Saturation field of competing exchange on a five-coordinated tetragonal net, J = (−3, 1, 1)

Spins 1/2 sit on an infinite five-coordinated tetragonal net. Its 3D cell has eight sites (A1 to A8), and A6(1,−1,0) is A6 shifted by (1,−1,0) cells. Each cell's 20 bonds form three symmetry classes:
class 1, J₁ = −3: A1–A6, A1–A6(1,−1,0), A2–A4, A2–A4(−1,1,0), A3–A7(1,0,0), A3–A7(0,−1,0), A5–A8, A5–A8(1,1,0) (making chains)
class 2, J₂ = 1: A1–A3, A1–A8(0,0,1), A2–A5(−1,0,0), A2–A7, A3–A4, A4–A8, A5–A6(1,0,−1), A6–A7 (making chains)
class 3, J₃ = 1: A1–A2, A3–A5, A4–A6(1,−1,−1), A7–A8(0,1,1) (making dimers)
H = Σ J Sᵢ·Sⱼ − h Σ Sᶻᵢ counts each bond once, with ħ = 1. Bound h*, the least h at which the fully polarized state is a ground state.

Bounds are rounded outwards (lower ones down, upper ones up). Gaps come from the printed bounds.

Let p₁, p₂, p₃ average the singlet projector Π = 1/4 − S·S by class, and n average ν = 1/2 − Sᶻ. A cell's energy exceeds the polarized state's by 24p₁ − 8p₂ − 4p₃ + 8hn. Since 0 ≤ Πᵢⱼ ≤ νᵢ + νⱼ, and the antiferromagnetic couplings sum to 3 at A1, h* ≤ 3.

Give a magnon, or one flipped spin, the amplitudes u = 5, −6, 0, −5, 7, 4, 1, 7 on A1, A2, A3, A4, A5, A6, A7, A8, changing sign with each step along the third axis. A bond's Π is then (Δu)²/2, and by class Σ(Δu)² is 6 × 1² = 6, 3² + 2 × 5² + 7² + 11² + 2 × 12² + 13² = 686 and 1² + 7² + 8² + 11² = 235. So h* ≥ (−3 × 6 + 686 + 235)/(2 × 201) = 301/134 > 2.246.

This optimized state lies below the polarized one for h under its entry, by interval arithmetic.
state | h* ≥
one magnon, with Bloch phases (0°, 0°, 131°) per cell | 2.280
A search for compact bound states of two, three or four magnons found none that beats one magnon.

Spread the coefficients of 24p₁ − 8p₂ − 4p₃ + 8hn over a cluster to make an operator W, perhaps with added terms whose weights cancel over equivalent places. If W ≥ 0, then summing its symmetry copies shows that no state lies below the polarized one, so h* ≤ h. Here is one of 12 clusters tried with tuned weights, the best trade-off of bound and simplicity in its size range:
I, a class-3 bond with four of its eight neighbours: A1, A2, A3, A7, A4, A6
The table has the best h at which a search by Newton's method certified each, to 0.001, with the number of free weights in brackets.
cluster | sites | equal weights | tuned weights | added pair terms | added three-site terms | gap relative to 2.280 | seconds
I | 6 | 2.526 | 2.281 (3) | 2.281 (5) | none free | 0.044% | 0.7

At h = 2.29, number the sites of I from 1 to 6 and share out these weights evenly:
Π, class 1, total 24: 24 over 1–6, 2–5
Π, class 2, total −8: −4 over 1–3, 2–4; −4 over 3–5, 4–6
Π, class 3, total −4: −4 over 1–2
ν, total 18.32: 9.12 over 1, 2; 6.2 over 3, 4; 3 over 5, 6
With 1 to 6 flipped spins, W's lowest levels are 0.0083, 0.74, 2.5, 6.4, 11, 18. Interval Cholesky factorization proves W ≥ 0.0083 outside the polarized state, where it vanishes, so h* ≤ 2.29. The table's 2.281 comes from a separate certificate at that h, with the weights tuned to seven decimals.

The best upper bound is the table's entry for I with tuned weights, whose certificate isn't printed. So 2.280 ≤ h* ≤ 2.281. The two sides are only 0.001 apart.